Laser alignment of dibromodichloromethane at 20 GW/cm²

Treat dibromodichloromethane (SMILES ClC(Cl)(Br)Br) as a rigid rotor with polarizabilities 13.69, 12.73 and 11.97 Å³ along its principal axes of inertia a, b and c (B3LYP/def2-SVPD), in a linearly polarized, nonresonant laser. With no angular momentum about the polarization, a state is a function of the polarization's direction n = (x, y, z) in that frame. In GHz, with L = −i n×∇ on the unit sphere, rounded rotational constants, a coupling of 0.3163 per Å³·GW/cm² and an isotropic shift dropped,

H = 1.34 L_x² + 0.912 L_y² + 0.796 L_z² − 10.9x² − 4.8y².

Ignoring nuclear spin, bound the ground level E, the distance δ to the lowest level that is odd under n → −n, and the alignment ⟨x²⟩. All claims are about this model, not about experiment.

Bounds, including derived ones, are rounded outwards (lower ones down, upper ones up). Percentages come from the printed numbers.

Write X = x², Y = y² and Z = z², so that X + Y + Z = 1. Since ‖(iL_x − w·yz)ψ‖² ≥ 0, L_x² ≥ w(Z − Y) − w²YZ for any real w, and cyclically for the other axes. The choices w = (−0.63, 2.78, −2.16) give

1.34 L_x² ≥ −0.8442(Z − Y) − 0.531846YZ,
0.912 L_y² ≥ 2.53536(X − Z) − 7.0483008ZX,
0.796 L_z² ≥ −1.71936(Y − X) − 3.7138176XY,

so H ≥ U ≈ −6.6453X − 5.6752Y − 3.3796Z − 0.5318YZ − 7.0483ZX − 3.7138XY. A quadratic on a triangle is lowest at a corner, or at a stationary point of an edge or of the inside. The corners give −6.6453, −5.6752 and −3.3796, and the stationary points −7.1528 at (0.732, 0, 0.268) and −7.1520 at (0.631, 0.369, 0). Hence E ≥ −7.153, where the potential alone gives −10.9.

The table shows what each square is worth, with the other w's optimized again. If the w's add to zero, U is the local energy of the exponential of a quadratic form, as in Barta's method. Slack is the distance to the best upper bound below, −6.6688279, relative to the zero-point energy 4.23.

choice | bound | slack
all three free | −7.153 | 11%
sum zero: (−0.624, 2.8, −2.176) | −7.154 | 11%
without 1.34 L_x² | −7.212 | 13%
without 0.912 L_y² | −8.50 | 43%
without 0.796 L_z² | −7.97 | 31%

Here the third free parameter gains almost nothing over Barta's form.

From above, |x|² has ⟨x²⟩ = 5/7 and energy 1.708·4/3 − 10.9·5/7 − 4.8/7, so E ≤ −6.194, too high by 11% of the zero-point energy. To converge, keep the spherical harmonics of one parity up to degree J (Ritz's upper bound), and among the rest replace the potential by −10.9. That lowers H and leaves only degree J + 2 coupled, while higher degrees lie above 0.796(J + 4)(J + 5) − 10.9.

J (even, odd) | E | odd level | δ | time
0, 1 | [−8.2, −5.2] | [−6.67, −5.79] | [−1.5, 2.5] | 10 ms
2, 3 | [−6.692, −6.603] | [−6.330, −6.317] | [0.27, 0.38] | 10 ms
4, 5 | [−6.66892, −6.66827] | [−6.327386, −6.327335] | [0.34088, 0.34159] | 20 ms
6, 7 | [−6.6688295, −6.6688279] | [−6.327380479, −6.327380407] | [0.341447, 0.341450] | 20 ms

This passes the three squares at J = 2. Without the laser δ would be 1.708, so it is now 0.20 of that. E is concave in the coefficient 10.9 of −x², with slope −⟨x²⟩. It is at least −6.60558 at 10.8 and −6.73236 at 11, and at most −6.66882 midway. So (−6.60558 + 6.66882)/0.1 ≤ ⟨x²⟩ ≤ (−6.66882 + 6.73236)/0.1, and the a axis of dibromodichloromethane has 0.6324 ≤ ⟨x²⟩ ≤ 0.6354. The last Ritz state has means (0.634, 0.205, 0.161) for (X, Y, Z), uncertified.

Gaps and ratios use the printed bounds unless stated. Intermediate decimals and uncertified values are each rounded from full precision.